Building a superpotential for the Hellmann pseudopotential in two dimensions, one function at a time

In the continuum in two dimensions, H = −½∇² + V(r) in atomic units, with V(r) = −1/r + 5e^(−0.5r)/r. Bound the lowest level E with m = 0 and with |m| = 1 by factorizing H. Errors are relative to the binding energy.

Bounds are rounded outwards (lower ones down, upper ones up). Errors come from the printed numbers, unless stated otherwise.

For m = 0 and any φ(r), let A = d/dr − 1/(2r) + φ. On reduced radial functions H = ½A†A + L, where L = V + ½(φ′ + φ/r − φ²), so E ≥ inf L (Barta), as A†A ≥ 0. If the solution of Au = 0 has a finite norm and energy, it gives the upper bound ⟨L⟩. Maximizing inf L is a convex problem. Of 26 candidate terms, each step adds the one that does best and can be rounded and proved in interval arithmetic, with near ties going to the shorter formula. A few of the others, picked by rank, are compared with it, using unrounded and uncertified optima. The tables give each step's bounds, L at a few radii, and the time to round and prove the lower bound. Errors are measured from the middle of the node count's interval.

1. Alone, e^(−0.5r) leaves an error of 31%. Using r/√(400 + r²) instead would make it 1.1 times as large, and using r/(400 + r²) instead would make it 1.1 times as large. With φ = −2.8e^(−0.5r), L = −1/r + 3.6e^(−0.5r)/r + 0.7e^(−0.5r) − 3.92e^(−r) ≥ −0.1117, tightest at r ≈ 2.1 and 6.0.
2. Adding r/√(400 + r²) removes 77% of the error. That gain would be 94% as large with r/(400 + r²), 70% with a constant and 57% with e^(−0.05r). With φ = −2.9e^(−0.5r) + 0.413r/√(400 + r²), L = −1/r + 0.413/√(400 + r²) + 3.55e^(−0.5r)/r + 0.725e^(−0.5r) − 0.0852845r²/(400 + r²) + 1.1977r e^(−0.5r)/√(400 + r²) − 4.205e^(−r) − 0.2065r²/(400 + r²)^(3/2) ≥ −0.0911, tightest at r ≈ 1.7 and 8.5. Here u = √r exp(−0.413√(400 + r²) − 5.8e^(−0.5r)).
3. Adding r e^(−0.5r) removes 72% of the error. That gain would be 97% as large with r e^(−0.04r²), 32% with 1/(2 + r) and 13% with 1/√r. With φ = −1.9e^(−0.5r) + 0.403r/√(400 + r²) − 0.296r e^(−0.5r), φ′ = 0.95e^(−0.5r) + 161.2/(400 + r²)^(3/2) + 0.148(r − 2)e^(−0.5r) and L ≥ −0.0868, tightest at r ≈ 3.8 and 8.0.

A validated node count gives −0.085096 < E < −0.085095.
step | lower | error | upper | error | L(3) | L(5.8) | L(8.5) | L(12) | L(20) | time
1 | −0.1117 | 31% | u ∉ L² | – | −0.1046 | −0.1116 | −0.1024 | −0.0809 | −0.0500 | 10 ms
2 | −0.0911 | 7.1% | −0.08469 | 0.48% | −0.0589 | −0.0808 | −0.0910 | −0.0865 | −0.0816 | 50 ms
3 | −0.0868 | 2.0% | −0.08499 | 0.12% | −0.0810 | −0.0857 | −0.0867 | −0.0836 | −0.0797 | 70 ms

Refitting without one term multiplies the final unrounded error by 5.6 (e^(−0.5r)), 16 (r/√(400 + r²)) and 3.7 (r e^(−0.5r)). At step 2 the dual optimum (uncertified), the lowest-energy distribution that these terms can't rule out, puts probabilities 0.009 and 0.991 at r ≈ 1.76 and 8.43. Its ⟨r⟩ ≈ 8.37 and ⟨V⟩ ≈ −0.103 compare with the true 8.88 and −0.101.

For |m| = 1, L = V + ½(φ′ + 3φ/r − φ²).

1. Alone, r/(400 + r²) leaves an error of 13%. Using r e^(−0.0025r²) instead would make it 1.1 times as large, and using r/√(100 + r²) instead would make it 1.2 times as large. With φ = 14r/(400 + r²), L = −1/r + 5e^(−0.5r)/r + 28/(400 + r²) − 112r²/(400 + r²)² ≥ −0.0866, tightest at r ≈ 7.7 and 16. Here u = r^(3/2) (400 + r²)⁻⁷.
2. Adding e^(−0.5r) removes 83% of the error. That gain would be 82% as large with r e^(−0.5r). With φ = 12r/(400 + r²) − 1.9e^(−0.5r), L = −1/r + 2.15e^(−0.5r)/r + 0.475e^(−0.5r) + 24/(400 + r²) − 1.805e^(−r) + 22.8r e^(−0.5r)/(400 + r²) − 84r²/(400 + r²)² ≥ −0.0782, tightest at r ≈ 8.8. Here u = r^(3/2) (400 + r²)⁻⁶ exp(−3.8e^(−0.5r)).
3. Adding r e^(−0.5r) removes 85% of the error. That gain would be 97% as large with e^(−0.2r). With φ = 12.12r/(400 + r²) − 1.45e^(−0.5r) − 0.126r e^(−0.5r), L = −1/r + 2.825e^(−0.5r)/r + 0.1105e^(−0.5r) + 0.0315r e^(−0.5r) + 24.24/(400 + r²) − 1.05125e^(−r) − 0.1827r e^(−r) − 0.007938r²e^(−r) + 17.574r e^(−0.5r)/(400 + r²) + 1.52712r²e^(−0.5r)/(400 + r²) − 85.5672r²/(400 + r²)² ≥ −0.07672, tightest at r ≈ 10.

A validated node count gives −0.0764564 < E < −0.0764563.
step | lower | error | upper | error | L(3) | L(6.3) | L(9.2) | L(13) | L(20) | time
1 | −0.0866 | 13% | −0.0599 | 22% | 0.1010 | −0.0840 | −0.0858 | −0.0856 | −0.0850 | 10 ms
2 | −0.0782 | 2.3% | −0.076406 | 0.066% | −0.0658 | −0.0757 | −0.0782 | −0.0768 | −0.0724 | 30 ms
3 | −0.07672 | 0.34% | −0.076440 | 0.021% | −0.06974 | −0.07664 | −0.07671 | −0.07660 | −0.07308 | 60 ms

At step 3 the dual optimum (uncertified), the lowest-energy distribution that these terms can't rule out, puts probabilities 0.1461 and 0.8539 at r ≈ 4.690 and 10.03. Its ⟨r⟩ ≈ 9.25 and ⟨V⟩ ≈ −0.0985 compare with the true 9.56 and −0.0982.

These factorizations alone put the excitation energy between 0.0082 and 0.0104.